Quantum Max Cut on a graph with 9 vertices and 12 edges

On 9 qubits, hᵢⱼ = (1 − SWAPᵢⱼ)/2 projects on a singlet. Bound the top eigenvalue λ of Σ hᵢⱼ over the 12 edges 1–2, 2–3, 2–7, 2–8, 2–9, 3–4, 4–5, 4–6, 4–7, 4–8, 6–7, 8–9.

Bounds are rounded outwards (lower ones down, upper ones up). Percentages come from the printed bounds, and the share of λ that the matching achieves is rounded down.

Any state's score bounds λ from below. A maximum cut, {1,3,5…9} | {2,4}, misses 6–7, 8–9, and scores 10/2 as a product state. Singlets on the matching 1–2, 4–5, 6–7, 8–9 leave 1/4 on the other edges, and score 4 + 8/4 = 6.

From above, a star of d edges has Σh ≤ (d+1)/2, so the positive parts of 2⟨h⟩ − 1 form a fractional matching. Its dual, yᵢ + yⱼ ≥ 1 with y = 1 on {2,4,6,8} (0 elsewhere), gives λ ≤ (12 + 4)/2 = 8.

Squares of Hermitian operators are nonnegative, and expand by h² = h and {hᵢⱼ, hᵢₖ} = (hᵢⱼ + hᵢₖ − hⱼₖ)/2. Images are under (1 5)(2 4)(6 9)(7 8).
  (2 − (h₁₂ + h₂₃ + h₂₇))² = 4 − 2(h₁₂ + h₂₃ + h₂₇) − 0.5(h₁₃ + h₁₇ + h₃₇), weight 3, 2 images
  (3 − 2(h₂₈ + h₂₉ + h₈₉))² = 9 − 6(h₂₈ + h₂₉ + h₈₉), weight 1, 2 images
The weighted sum is ≥ 0, with constant 2×3×4 + 2×9 = 42. Dropping non-edges, each coefficient of −h should reach 6:
  1–2, 4–5: 3×2 = 6
  2–3, 3–4: 3×2 = 6
  2–7, 4–8: 3×2 = 6
  2–8, 4–7: 6
  2–9, 4–6: 6
  6–7, 8–9: 6
So λ ≤ 42/6 = 7.

Diagonalization certifies 6.66013 ≤ λ ≤ 6.66014. Measured from the lower end, the stars are 20% off and these squares 5.1%. At level k of a hierarchy, a semidefinite program finds the best sum of squares of degree-k polynomials in Paulis or swaps:
  Pauli level 1 (20 moments): λ ≤ 9.6195, 44% off
  swap level 1 (218 moments): λ ≤ 6.7171, 0.86% off
  Pauli level 2 (218 moments, 0.1 s): λ ≤ 6.6847, 0.37% off
  swap level 1 plus products of two edges (512 moments, 0.6 s): λ ≤ 6.66014, <0.001% off

Uncertified ⟨h⟩ at swap level 1 (in brackets, the top eigenstate), for one edge of each symmetry class: 0.74 (0.78) on 1–2, 0.63 (0.61) on 2–3, 0.52 (0.49) on 2–7, 0.33 (0.34) on 2–8, 0.26 (0.19) on 2–9, 0.87 (0.92) on 6–7.

Total spin 9/2 scores 0. For each lower total spin S, the top eigenvalue, and its bound from swap level 1 with ⟨hS²⟩ = S(S+1)⟨h⟩ imposed:
  S = 7/2, irrep [8,1], dimension 9 − 1 = 8: x/2 ≈ 3.361, where x⁴ − 13x³ + 54x² − 86x + 45 = 0; bound 3.361
  S = 5/2, irrep [7,2], dimension 36 − 9 = 27: 6.000; bound 6.015
  S = 3/2, irrep [6,3], dimension 84 − 36 = 48: 6.383; bound 6.485
  S = 1/2, irrep [5,4], dimension 126 − 84 = 42: 6.660; bound 6.703
Only S = 1/2 has a bound reaching λ.

By the printed squares alone, the matching achieves 6/7 ≥ 85.7% of λ.